Pairing of 16 active neutrons in orbits of a spherical Nilsson potential: quasi-spin bounds

Above a frozen core, the model keeps three levels (2p3/2, 0i13/2, 1f5/2) at ε = 0, 0.1, 0.8 MeV, with room for 2, 7, 3 time-reversed pairs. Of the 16 neutrons, one in 2p3/2 and one in 0i13/2 stay unpaired (seniority 2), and their fixed energy 0.1 is left out. With p_j pairs in level j, and S₊ = Σ S_j₊ creating a pair in any state,
H = 0.2 p₂ + 1.6 p₃ − G S₊S₋, G = 0.08 MeV.
Bound the lowest energy E in this sector.

Bounds are rounded outwards (lower ones down, upper ones up), and the terms that go into them to the safe side. Gaps come from the printed numbers, unless stated otherwise.

Blocking leaves Ω = 1, 6, 3 places for 7 pairs. The levels are quasi-spins 1/2, 3, 3/2, with S_j₊S_j₋ = p_j(Ω_j − p_j + 1). The Fermi sea p = (1, 6, 0) gives E ≤ 1.2 − 0.08·(1·1 + 6·1) = 0.64. The total quasi-spin is ≤ 5, so its Casimir gives S₊S₋ ≤ 7·4 = 28 and E ≥ 1.2 − 0.08·28 = −1.04. The state φ that attains 28 fills each level to 7/10, and has energy (7/10)·6 − 2.24 ≤ 1.9600.

Pair vibrations (RPA). Close the lowest two levels, with seven pairs and energy 1.2. Let b = S_j₋/√Ω_j above and S_j₊/√Ω_j below. Then b†b is at most the number of excitations and [b, b†] ≤ 1, so Bogoliubov's sum of squares for true bosons, if stable, still bounds H from below. Give the bosons the coupling 0.071, and bound the other 0.009 of G by the Casimir. The modes solve
1/z + 6/(z − 0.2) + 3/(1.6 − z) = 1/0.071.
At z = 0.88505 the left side is at most 1.1299 + 8.7585 + 4.1961 < 1/0.071, so this chemical potential is stable, and the roots below that are ≤ 0.02181 and 0.88505. Their shifts from the closed levels give the zero-point energy, so E ≥ 1.2 − (0.02181 − 0) − (0.88505 − 0.2) − 0.009·28 ≥ 0.2411.

Barta. No off-diagonal element of H is positive, so E is at least the least local energy Hψ/ψ of any ψ > 0. With the amplitude Π x_j^p_j on each placement of the 7 pairs, Hψ/ψ = Σ 2ε_j p_j − G[7 + (Σ p_j/x_j)(Σ (Ω_j − p_j) x_j)]. For x = 1, 0.9, 0.18, the five lowest of the 7 fillings p and the highest are
(1, 3, 3): 5.4 − 0.08·(7 + 21·2.7) ≥ 0.3040
(1, 6, 0): 1.2 − 0.08·(7 + (23/3)·0.54) ≥ 0.3088
(0, 4, 3): 5.6 − 0.08·(7 + 21.11112·2.8) ≥ 0.3111
(1, 4, 2): 4 − 0.08·(7 + (149/9)·1.98) ≥ 0.8176
(1, 5, 1): 2.6 − 0.08·(7 + (109/9)·1.26) ≥ 0.8192
(0, 6, 1): 2.8 − 0.08·(7 + 12.22223·1.36) ≥ 0.9102
So E ≥ 0.3040.

Cauchy–Schwarz. Here the hole ordering S₊S₋ = S₋S₊ + 4 does better. With weights w = 0.055, 0.382, 0.563 of sum 1, S₋S₊ ≤ Σ S_j₋S_j₊/w_j, so H ≥ Σ f_j(p_j) − 0.32 with convex f_j:
f₁ = −(0.08/0.055)(p + 1)(1 − p), increments 1.4545
f₂ = 0.2 p − (0.08/0.382)(p + 1)(6 − p), increments −0.6377, −0.2188, 0.2000, 0.6188, 1.0377, 1.4565
f₃ = 1.6 p − (0.08/0.563)(p + 1)(3 − p), increments 1.4579, 1.7421, 2.0263
The 7 smallest increments end at 1.4565 (next: 1.4579) and give p = (1, 6, 0), so E ≥ 0 + 1.2 − 0.42629 − 0.32 ≥ 0.4537.

Two-level pieces. Write H as a sum of two pieces, each with one step of the spectrum and a share of G, so that E is at least the sum of their minima. With q pairs above level k, a piece is tridiagonal in q, for two quasi-spins that Perron–Frobenius makes maximal.
k | piece | quasi-spins | q | lowest ≥
1 | 0.2 q − 0.000008 S₊S₋ | 1/2, 9/2 | 6 to 7 | 1.19979
2 | 1.4 q − 0.079992 S₊S₋ | 7/2, 3/2 | 0 to 3 | −0.73347
Piece 1 has diagonal (1.1998, 1.399832) and off-diagonal −0.000008·(√21). Shifted by −1.19979, its pivots are 1.00×10⁻⁵, 0.20 > 0.
Piece 2 has diagonal (−0.559944, 0.20012, 1.280152, 2.680152) and off-diagonal −0.079992·(√21, √48, √45). Shifted by 0.73347, its pivots are 0.174, 0.159, 0.0846, 0.011 > 0.
Summing both, E ≥ 0.4663.

The projected BCS state (S₁₊ + 0.87 S₂₊ + 0.091 S₃₊)⁷|blocked⟩/7! has a squared norm of about 0.231, the t⁷ coefficient of (1 + t) (1 + 0.7569 t)⁶ (1 + 0.008281 t)³. It has ⟨p⟩ ≈ 0.978, 5.83, 0.192 and, from unrounded values, Σ 2ε_j⟨p_j⟩ ≤ 1.473108 and ⟨S₊S₋⟩ ≥ 12.468699, so E ≤ 1.473108 − 0.08·12.468699 ≤ 0.47562. Barta's least and greatest local energies Hψ/ψ for a converged ψ > 0 (7 components, 10 ms) give 0.47166 ≤ E ≤ 0.47167, with ⟨p⟩ ≈ 0.977, 5.82, 0.200. That upper bound is a gain of 0.16833 MeV on the sea, of which this projected state misses 2.3%.

The column G = 0.08 gives the gap from each lower bound above to 0.47167, as a share of that gain. The other two use their own gains, and retuned, unrounded bounds.
method | G = 0.02 | G = 0.08 | G = 0.32 | time
Casimir | 6224% | 898% | 66% | <1 ms
bosons | 3.8% | 137% | 34% | 40 ms
Barta | 181% | 99.6% | 3.1% | 20 ms
Cauchy–Schwarz | 0.12% | 11% | 24% | 60 ms
two-level pieces | 2.7% | 3.2% | 0.82% | 10 ms